He₂³⁺ at a bond length of 2 in a trap, lowest πu state: a short moment bootstrap, with its complete proof

An electron moves around two fixed nuclei on the z axis: A, of charge 2, at z = −1, and B, of charge 2, at z = 1. Its distances are a from A, b from B and r from the origin. A harmonic trap of frequency 1.5 is centred on the origin. E is the lowest level with angular momentum 1 about the z axis. In atomic units, without the constant Coulomb energy between A and B,
  H = −∇²/2 + V, with V = −2/a − 2/b + 9r²/8.
A large variational calculation gives a computed E, which guides the searches but is not used in the proofs. The task is to bound E from both sides without a basis set, by a proof that can be checked by hand.

Use the prolate spheroidal coordinates λ = (a + b)/2 and μ = (a − b)/2, and let p = λ² − μ², so that λ ≥ 1, −1 ≤ μ ≤ 1 and V = 9(−1 + λ² + μ²)/8 − 4λ/p. The lowest state is unique and has no nodes beyond those that its symmetry forces, so it is χ times a function of λ and μ that is even in μ, where χ = x + iy. As ∇²χ = 0, ∇²(χf) = χΔf, where Δf = ∇²f + 2∇χ·∇f/χ. Then
  |∇λ|² = (λ² − 1)/p, |∇μ|² = (1 − μ²)/p, ∇λ·∇μ = 0, Δλ = 4λ/p, Δμ = −4μ/p.

Let ψ be the lowest state, ⟨X⟩ the mean of X with weight |ψ|², and g = ∇ ln(ψ/χ). For any function f, ⟨f(H − E)⟩ = 0, which after integrating by parts reads
  ⟨f|g|²/2 + f(V − E) − Δf/4⟩ = 0.
For any vector field Y, integrating by parts gives
  ⟨Y·g + div Y/2⟩ = 0,
where div includes the weight |χ|², so that div(h∇v) = ∇h·∇v + hΔv. Here Y and ∇f must stay bounded near the charges, have no jumps, and grow at most like a power, so that no boundary term is left. The bootstrap keeps a few of these identities, forgets that they come from a wave function, and allows any probability distribution of the configuration and of g that satisfies them. The bound is the lowest energy of any allowed distribution. An identity that this distribution already satisfies can't improve it alone. One that it violates may not either, if other distributions tie with it. To prove a bound, add the identities with multipliers, so that f and Y become sums. Completing the square in g gives
  ⟨f(V − E) − Δf/4 + div Y/2 − |Y|²/(2f)⟩ ≤ 0, provided that f ≥ 0.
So if the function in these brackets is nowhere negative with E₀ in place of E, then (E − E₀)⟨f⟩ ≥ 0, and E ≥ E₀. “Proved” means that this was verified rigorously for all configurations by Bernstein subdivision. Proved bounds are rounded outwards. Limits are for ε → 0⁺, and a vanishing probability can still add to a mean that is large there. The distributions are rounded, so they meet even the kept identities only to within about 3% of their terms.

Each round scans a list of 15 simple identities for single additions, taking each f with its matching Y. It also looks for groups, by adding all the identities up to some degree and, if they gain, dropping the least useful in turn. It sets aside additions that gain too little, are numerically doubtful, or would make more than 8 identities in all. Of the rest it keeps the one with the largest estimate of ln(old gap/new gap)/(n + 1), even if another has a better bound. Here n is the number of identities added, and the gap is to the computed E. Any other additions shown are picked afterwards, and only if their bounds are worse and don't nearly tie. The tests on the distributions also come afterwards, and play no part in the choice.

Start with (1) and (2):
  (1) f = 1: ⟨|g|²⟩/2 + 9⟨−1 + λ² + μ²⟩/8 − 4⟨λ/p⟩ − E = 0.
  (2) Y = ∇λ: ⟨∇λ·g⟩ + 2⟨λ/p⟩ = 0.
With f = 1 and Y = 2.7∇λ, E ≥ 0.29 is proved.
The allowed distribution with the lowest energy is about this one (computed), which no wave function has:
  probability 1 at λ = 1.43, μ = 0 (in the midplane), with g = −2.7∇λ

Round 1. Some of the candidate identities, tested on this distribution with E = 0.29:
  (3) f = λ: ⟨λ|g|²⟩/2 − ⟨λ/p⟩ − 4⟨λ²/p⟩ + 9⟨λ(−1 + λ² + μ²)⟩/8 − E⟨λ⟩ = 0.
    Here the left side is 2.66 − 0.70 − 4.00 + 1.68 − 0.41 ≈ −0.77.
  (4) Y = λ∇λ: ⟨λ∇λ·g⟩ + 5⟨λ²/p⟩/2 − ⟨1/p⟩/2 = 0.
    Here the left side is −1.97 + 2.50 − 0.24 ≈ 0.29.
  (5) Y = μ∇μ: ⟨μ∇μ·g⟩ + ⟨1/p⟩/2 − 5⟨μ²/p⟩/2 = 0.
    Here the left side is 0 + 0.245 + 0 ≈ 0.245.
Adding identities to those kept so far would give (computed):
  (3) and (4): E ≥ 0.61
  (5): E ≥ 0.32
  (4): E ≥ 0.61
  (4) and (5): E ≥ 0.68
Keep (4) and (5). With f = 1 and Y = (0.993 + 1.28λ)∇λ + 0.27μ∇μ, E ≥ 0.681 is proved.
The allowed distribution with the lowest energy is about this one (computed), which no wave function has:
  probability 0.89 at λ = 1.57, μ = 0 (in the midplane), with g = −3∇λ
  probability 0.11 at λ = 1, μ = 0 (between A and B, in the midplane), with g = −2.27∇λ
  probability 0.24ε at λ = 1 + ε, μ = 1 (at B), with g = −2.27∇λ − 0.27∇μ

Round 2. Some of the candidate identities, tested on this distribution with E = 0.681:
  (3) as above.
    Here the left side is 3.74 − 0.80 − 4.48 + 2.30 − 1.03 ≈ −0.27.
  (6) f = μ²: ⟨μ²|g|²⟩/2 − ⟨(1 − μ²)/p⟩/2 + 2⟨μ²/p⟩ − 4⟨λμ²/p⟩ + 9⟨μ²(−1 + λ² + μ²)⟩/8 − E⟨μ²⟩ = 0.
    Here the left side is 0 − 0.236 + 0.240 − 0.480 + 0 + 0 ≈ −0.476.
  (7) Y = μ²∇λ: ⟨μ²∇λ·g⟩ + 2⟨λμ²/p⟩ = 0.
    Here the left side is 0 + 0.240 ≈ 0.240.
  (8) Y = λμ²∇λ: ⟨λμ²∇λ·g⟩ + 5⟨λ²μ²/p⟩/2 − ⟨μ²/p⟩/2 = 0.
    Here the left side is 0 + 0.300 − 0.060 ≈ 0.240.
  (9) Y = λμ∇μ: ⟨λμ∇μ·g⟩ + ⟨λ/p⟩/2 − 5⟨λμ²/p⟩/2 = 0.
    Here the left side is 0 + 0.398 − 0.300 ≈ 0.098.
  (10) Y = μ³∇μ: ⟨μ³∇μ·g⟩ + 3⟨μ²/p⟩/2 − 7⟨μ⁴/p⟩/2 = 0.
    Here the left side is 0 + 0.180 − 0.420 ≈ −0.240.
Adding identities to those kept so far would give (computed):
  (3): no gain (meaning under about 1% of what is left to gain)
  (6) and (7): no gain
  (8): no gain
  (9): no gain
  (10): E ≥ 0.749
Keep (10). The optimum is near f = 1 and Y = (0.949 + 1.29λ)∇λ + (0.534μ − 0.291μ³)∇μ.
The search goes on, and adds identities in one more round. A short proof is then sought for each round in turn, from the last back, and this is the latest round that gives one. The best bound proved along the way, by Bernstein subdivision, is E ≥ 0.75599, with f = 1 + 0.00433λ² and Y = (1.03425 + 1.1522λ + 0.073λ²)∇λ + (0.54μ − 0.294μ³)∇μ.

No short proof is found for E₀ = 0.748 or 0.746, so settle for E₀ = 0.74. Try larger and larger scales for the multipliers, rounding them to whole numbers one at a time and optimizing the rest again. The shortest proof found has f = 70 and Y = (67 + 90λ)∇λ + (37μ − 20μ³)∇μ. Then
  Δf = 0
  div Y = −(53 − 268λ − 450λ² + 245μ² − 140μ⁴)/p
  |Y|² = (67 + 90λ)²(λ² − 1)/p + (1 − μ²)(37μ − 20μ³)²/p
  U = f(V − E₀) − Δf/4 + div Y/2 = −0.05(10(53 + 292λ − 450λ² + 245μ² − 140μ⁴) + 7p(373 − 225λ² − 225μ²))/p
No term of f is negative, so it remains to show that 2fU ≥ |Y|². Multiply by D = 10(λ² − μ²), which is positive:
  2DU = −530 − 2920λ + 1889λ² + 161μ² + 1575λ⁴ − 175μ⁴
  D|Y|² = −44890 − 120600λ − 36110λ² + 13690μ² + 120600λ³ + 81000λ⁴ − 28490μ⁴ + 18800μ⁶ − 4000μ⁸
  N = D(2fU − |Y|²) = 7790 − 83800λ + 168340λ² − 2420μ² − 120600λ³ + 29250λ⁴ + 16240μ⁴ − 18800μ⁶ + 4000μ⁸
Using the symmetry, put λ = 1 + v, with 0 ≤ μ ≤ 1 and v ≥ 0. Then
  N = 980 + 8080v − 2420μ² − 17960v² − 3600v³ + 16240μ⁴ + 29250v⁴ − 18800μ⁶ + 4000μ⁸
    = 800v(3 − 5v)² + 5900v²(1 − 2v)² + 20(1 − μ²)(25 + 492μ⁴) + 3520μ⁴(1 − μ²)² + 480(1 − μ²)⁴ + 880v + 140v² + 5650v⁴
In the final forms, every term is a product of squares and of factors that are nonnegative in the allowed ranges, so N ≥ 0 everywhere, and E ≥ 0.74.

For an upper bound, try ψ = χP exp(−S), with S = αλ and P a polynomial. With the parameters optimized (computed), a constant polynomial gives 0.8131. Add up to three more terms, one at a time, for as long as each closes at least 5% of the gap to the computed E and leaves the working short.
For the first of them, eight candidates are tried. The best, and a few of those that do clearly worse, would give:
  λ³: 0.7665
  λμ²: 0.8066
  (1 − μ²)(λ² − 1): 0.7933
Keep λ³.
The other seven are tried for the next term, and are listed in the same way:
  λμ²: 0.7611
  λ: 0.7650
  λ²μ²: 0.7603
Keep λ²μ².
The other six are tried for the next term, and are listed in the same way:
  λ²: 0.7588
  μ⁴: 0.7599
  μ²: 0.7600
  (1 − μ²)(λ² − 1): 0.7602
Keep λ².

Take S = 15λ/4 and P = 3 + 16λ³ + 6λ²μ² − 54λ². By the variational principle E ≤ ⟨WP² + |∇P|²/2⟩/⟨P²⟩, where ⟨X⟩ is now the mean of X with weight |χ|² exp(−2S). Here
  W = V + ΔS/2 − |∇S|²/2 = 225/(32p) − 9/8 + 7λ/(2p) − 225λ²/(32p) + 9λ²/8 + 9μ²/8
  P² = 9 − 324λ² + 96λ³ + 2916λ⁴ + 36λ²μ² − 1728λ⁵ + 256λ⁶ − 648λ⁴μ² + 192λ⁵μ² + 36λ⁴μ⁴
  |∇P|²/2 = −72(81λ² − 72λ³ − 65λ⁴ − 18λ²μ² + 72λ⁵ + 8λ³μ² − 16λ⁶ + 17λ⁴μ² + λ²μ⁴ − 8λ⁵μ²)/p
The volume element times |χ|² is proportional to (1 − μ²)(λ² − 1)(λ² − μ²), with μ from 0 to 1 and λ from 1 to ∞. Every integrand is then a polynomial times exp(−kλ), and the integrals Aₙ of λⁿ exp(−kλ) obey Aₙ = A₀ + nAₙ₋₁/k.
With the exact means, ⟨P²⟩ ≈ 3010.7 and ⟨WP² + |∇P|²/2⟩ ≈ 2284.7, which proves E ≤ 0.7589.

Together, 0.74 ≤ E ≤ 0.7589, a window of 0.0189.